Rydberg blockade on a king's graph with vacancies (18 atoms), at detuning Δ = 6

18 atoms sit on a square grid of spacing 1 (dots are empty):
  1  2  3  4  .
  5  .  6  .  7
  .  8  9 10 11
 12 13 14 15 16
  . 17  .  . 18
A radius of 1.6 blockades 38 pairs. No such pair may be doubly excited. In units of half the Rabi frequency, H = −Σ σˣᵢ − Δk on the allowed configurations, where k counts excited atoms and Δ = 6. Bound the lowest energy E₀.

Bounds, including those on Hψ/ψ, ⟨k⟩ and the cliques' levels, are rounded outwards (lower ones down, upper ones up). Widths come from the printed bounds.

Keeping the blockade only inside the cliques {1,2,5}, {3,4,6}, {7,10,11}, {8,9,13,14}, {12,17}, {15,16,18} enlarges the space, which can only lower the energy. Each clique is then a superatom whose drive grows as √size, with lowest level −(6 + √(36 + 4×4))/2 > −6.606, −(6 + √(36 + 4×3))/2 > −6.465 and −(6 + √(36 + 4×2))/2 > −6.317, so E₀ ≥ −6.606 − 4×6.465 − 6.317 = −38.783.

Off-diagonal elements are ≤ 0, so E₀ ≥ min Hψ/ψ for any ψ > 0 (Barta). The N(k) configurations with k excitations leave at most F(k) atoms free to be excited. Take ψ = 2.1ᵏ. Then Hψ/ψ (last column) is lowest for an excited set that leaves the most free:
k | N | such a set | its free atoms | F | −k/2.1 − 6k − 2.1F ≥
0 | 1 | {} | {1…18} | 18 | −37.8
1 | 18 | {1} | {3,4,6…18} | 15 | −37.98
2 | 115 | {1,3} | {7…18} | 12 | −38.16
3 | 330 | {1,3,7} | {8,9,12…18} | 9 | −38.33
4 | 435 | {1,3,7,16} | {8,9,12,13,14,17} | 6 | −38.51
5 | 239 | {1,3,7,8,17} | {15,16,18} | 3 | −38.69
6 | 42 | {1,3,7,8,15,17} | {} | 0 | −38.86
So this ψ gives E₀ ≥ −38.86. From above, ψ = 5.5ᵏ weights the rows by N×30.25ᵏ, mostly k = 5 (15.7%) and k = 6 (83.4%). The unrounded weights give ⟨k⟩ ≥ 5.823, so E₀ ≤ −(6 + 2/5.5)⟨k⟩ ≤ −37.05.

Now let ψ be any function of k. Barta gives E₀ ≥ −38.79 if every ratio r(k) = ψ(k+1)/ψ(k) has F(k)r(k) ≤ 38.79 − 6k − k/r(k−1). Rounding each down:
  r(0) = 38.79/18 → 2.155
  r(1) = (38.79 − 6 − 1/2.155)/15 → 2.155
  r(2) = (38.79 − 12 − 2/2.155)/12 → 2.155
  r(3) = (38.79 − 18 − 3/2.155)/9 → 2.155
  r(4) = (38.79 − 24 − 4/2.155)/6 → 2.155
  r(5) = (38.79 − 30 − 5/2.155)/3 → 2.156
and finally 38.79 − 36 − 6/2.156 ≈ 0.0071 ≥ 0. This is a tridiagonal eigenproblem with squared off-diagonals (k+1)F(k) = 18, 30, 36, 36, 30, 18. Rayleigh's upper bound replaces F(k) by its mean (k+1)N(k+1)/N(k), giving 18, 2²×115/18 ≈ 25.6, 3²×330/115 ≈ 25.8, 4²×435/330 ≈ 21.1, 5²×239/435 ≈ 13.7, 6²×42/239 ≈ 6.33.

Barta's and Rayleigh's bounds, each optimized separately, with parameters counted after symmetry and widths relative to the 1.6694 that driving provably gains below −36:
  ψ(k), from the two tridiagonal eigenvalues (6 parameters): [−38.7847, −37.0695], 103%
  a factor per excited atom (18 parameters, 0.1 s): [−38.6076, −37.5796], 62%
  × a function of k (23 parameters, 0.1 s): [−38.5737, −37.5800], 60%
  × a factor per free atom (39 parameters, 0.6 s): [−37.7645, −37.6599], 6.3%
  × pair factors at distance 2 in the blockade graph (79 parameters, 0.9 s): [−37.7352, −37.6612], 4.4%
  eigenvector (all 1180 configurations): [−37.6695, −37.6694]

Eigenvectors also give E₀ ≥ −36.2361 at Δ = 5.75 and −39.1077 at 6.25. By concavity in Δ, the ground state's ⟨k⟩ lies between 4(37.6694 − 36.2361) = 5.7332 and 4(39.1077 − 37.6694) = 5.7532. So a measurement finds one of the 42 maximum independent sets with probability ≥ ⟨k⟩ − 5 ≥ 0.7332 (numerically 0.77).